24 spin-polarized electrons on Haldane's sphere at 2l = 41 with Coulomb repulsion in the n = 1 level

N = 24 spin-polarized electrons share the 42 orbitals of one Landau level on a sphere, a finite shell with l = 41/2. That is the value 2l = (5/3) N + 1 of Jain's ν = 3/5 state. With n_m the number of pairs of angular momentum 2l − m (m odd), and Haldane's pseudopotentials V_m as coefficients,
H = 0.4433 n₁ + 0.3424 n₃ + 0.2553 n₅ + 0.2155 n₇ + 0.1913 n₉ + 0.1748 n₁₁ + 0.1627 n₁₃ + 0.1534 n₁₅ + 0.1461 n₁₇ + 0.1402 n₁₉ + 0.1354 n₂₁ + 0.1314 n₂₃ + 0.1282 n₂₅ + 0.1255 n₂₇ + 0.1233 n₂₉ + 0.1215 n₃₁ + 0.12 n₃₃ + 0.1189 n₃₅ + 0.1182 n₃₇ + 0.1177 n₃₉ + 0.1175 n₄₁.
These are the rounded values for 1/r (in units of e²/εℓ) in the n = 1 Landau level, with r the chord in magnetic lengths ℓ and radius √(39/2). There is no neutralizing background. Bound the ground-state energy E.

Bounds are rounded outwards (lower ones down, upper ones up), and the certificate's constant down. Gaps come from the printed numbers, and the shares of the excess are rounded to sum to 100%.

The 21 numbers n_m ≥ 0 sum to 276. Spread evenly over the pair states they give 57.386, the mean energy of all 3.5×10¹¹ states. The occupations 111000000011111111111110000000001111111100 of the L_z orbitals give E ≤ 55.961. An unrestricted determinant (0.6 s) gives E ≤ 55.860. Gaps to the best upper bound are given as shares of the 1.526 gained below that mean.

Minimizing ⟨H⟩ over mean n_m, under conditions that every state obeys, bounds E from below. The rank-k density multipole has the square G_k = 24 + 2 Σ R_k(m) n_m ≥ 0, where the 6j symbol in R_k(m) = 42(−1)^m{41/2 41/2 41−m; 41/2 41/2 k} makes it a polynomial in x = (41 − m)(42 − m)/881.5 − 1: R₁ = x, R₂ = (5289 x² + 6 x − 1763)/3520. The 18 holes form h_m = n_m − (1/7) w_m ≥ 0 pairs in a channel of w_m states, so n₁ ≥ 81/7, n₃ ≥ 11, n₅ ≥ 73/7 and so on.
With G₁ alone, the minimum 45.787 has n₁₁ ≈ 72.92 and n₁₃ ≈ 203.08, where R₁ ≈ 0.055, −0.079 and G₁ = 0. Dually, with rounded multipliers, every V_m ≥ 0.1698 + 0.0904 R₁, and Σ R_k n_m ≥ −12, so E ≥ 276·0.1698 − 12·0.0904 ≥ 45.780.
With G₁ and G₂ alone, the minimum 50.122 has n₇ ≈ 96.32, n₉ ≈ 111.83 and n₄₁ ≈ 67.85, where R₂ ≈ −0.316, −0.442, 1.000 and G₁ = G₂ = 0. Dually, again with rounded multipliers, every V_m ≥ 0.1888 + 0.1195 R₁ + 0.0481 R₂, so E ≥ 276·0.1888 − 12·0.1676 ≥ 50.097.
With G₁, …, G₃ alone, the minimum 53.209 has n₅ ≈ 128.00, n₇ ≈ 12.03, n₂₁ ≈ 17.99 and n₂₃ ≈ 117.98, where R₃ ≈ −0.434, −0.421, 0.428, 0.347 and G₁ = G₂ = G₃ = 0.
With G₁, …, G₄ alone, the minimum 54.659 has n₁ ≈ 14.72, n₅ ≈ 102.08, n₁₇ ≈ 64.90, n₁₉ ≈ 66.52 and n₄₁ ≈ 27.78, where R₄ ≈ 0.015, −0.316, 0.043, −0.158, 1.000 and G₁ = G₂ = G₃ = G₄ = 0.
Each row gives the bound, and the multipole that its minimum violates most, both from unrounded n_m.
conditions | E ≥ | gap | worst multipole | time
G_k, k ≤ 1 | 45.787 | 660% | G₂ = −248 | <1 ms
G_k, k ≤ 2 | 50.122 | 376% | G₃ = −256 | 1 ms
G_k, k ≤ 3 | 53.209 | 174% | G₄ = −167 | 2 ms
G_k, k ≤ 4 | 54.659 | 79% | G₁₁ = −107 | 3 ms
G_k, k ≤ 5 | 54.944 | 60% | G₉ = −93 | 4 ms
G_k, k ≤ 6 | 54.946 | 60% | G₉ = −97 | 5 ms
G_k, k ≤ 8 | 54.947 | 60% | G₉ = −106 | 6 ms
G_k, k ≤ 10 | 55.000 | 56% | G₁₁ = −104 | 9 ms
G_k, k ≤ 12 | 55.100 | 50% | G₁₉ = −47 | 20 ms
G_k, k ≤ 16 | 55.100 | 50% | G₁₉ = −47 | 30 ms
G_k, k ≤ 20 | 55.150 | 47% | G₂₅ = −21 | 50 ms
G_k, k ≤ 28 | 55.159 | 46% | G₃₅ = −3.0 | 60 ms
G_k, k ≤ 41 | 55.162 | 46% | all ≥ 0 | 0.1 s
all G_k, holes | 55.204 | 43% | all ≥ 0 | 0.2 s
Onsager's choice, subtracting the potential's own multipole expansion, gives 53.369 (gap 163%).

A rounded certificate for the full linear program subtracts
0.08372 G₁ + 0.05492 G₂ + 0.02942 G₃ + 0.01191 G₄ + 0.00288 G₅ + 0.00047 G₈ + 0.00055 G₉ + 0.00028 G₁₀ + 0.00022 G₁₇ + 0.00041 G₁₈ + 0.00047 G₁₉ + 0.00037 G₂₀ + 0.00017 G₂₁ + 0.00001 G₂₄ + 0.01628 h₃ + 0.00001 h₁₃ + 0.00015 h₂₅ + 0.00004 h₂₇ + 0.00003 h₃₁ + 0.00011 h₄₁
from H, leaving the constant −4.279060 and pair energies ≥ 0.215510. So E ≥ 276·0.215510 − 4.279060 ≥ 55.201. The best trial state's excess of 0.659 over that sits, by unrounded values, in h₃ (24%), G₂ (19%), G₃ (18%), G₅ (12%), G₄ (12%) and G₁ (10%), with the other 5% in smaller terms. The unrounded certificate, which isn't printed, proves the stronger 55.204.

For cubic O, O†O + OO† has no three-body part, so it constrains the n_m too. Its positivity for O = a†a†a† (T1: 57 blocks up to 7×7, 0.1 s) gives 55.330 (gap 35%). Adding O = a†a†a (T2: 61 blocks up to 21×21, 0.5 s) gives 55.518 (gap 22%). In all, 55.518 ≤ E ≤ 55.860, with the lower bound from the run with T2, whose own certificate isn't printed.

The mean n_m for m ≤ 19 at each optimum, and the structure factor from all the unrounded n_m (uncertified):
m | x | spread evenly | linear program | + T1, T2 | best trial
1 | 0.86 | 25.97 | 19.49 | 19.68 | 21.72
3 | 0.68 | 24.68 | 11.00 | 18.75 | 20.56
5 | 0.51 | 23.40 | 50.16 | 33.62 | 25.42
7 | 0.35 | 22.12 | 21.29 | 25.64 | 26.06
9 | 0.20 | 20.84 | 19.41 | 20.16 | 24.03
11 | 0.06 | 19.55 | 11.65 | 16.75 | 19.76
13 | −0.08 | 18.27 | 8.14 | 15.46 | 16.71
15 | −0.20 | 16.99 | 20.90 | 16.01 | 15.18
17 | −0.32 | 15.71 | 15.50 | 16.97 | 14.29
19 | −0.43 | 14.43 | 25.18 | 16.82 | 13.94
G_k/24 for k = 1, …, 12, linear program: 0, 0, 0, 0, 0, 2.97, 0.59, 0, 0, 0, 0.13, 1.16.
+ T1, T2: 0.00, 0.02, 0.06, 0.16, 0.64, 1.50, 0.58, 0.38, 0.31, 0.37, 0.54, 0.72.
Best trial: 0.03, 0.09, 0.16, 0.27, 1.16, 0.64, 0.38, 0.44, 0.46, 0.54, 0.54, 0.55.

Adding ⟨H⟩ ≤ 55.86 and extremizing each quantity proves that every ground state has 13.88 ≤ ⟨n₁⟩ ≤ 25.71, 13.97 ≤ ⟨n₃⟩ ≤ 37.39, 0.93 ≤ ⟨G₅⟩ ≤ 45.38 and G₁ ≤ 4.05. As L(L + 1) = 440.75 G₁, its angular momentum is L ≤ 41, out of a possible 216.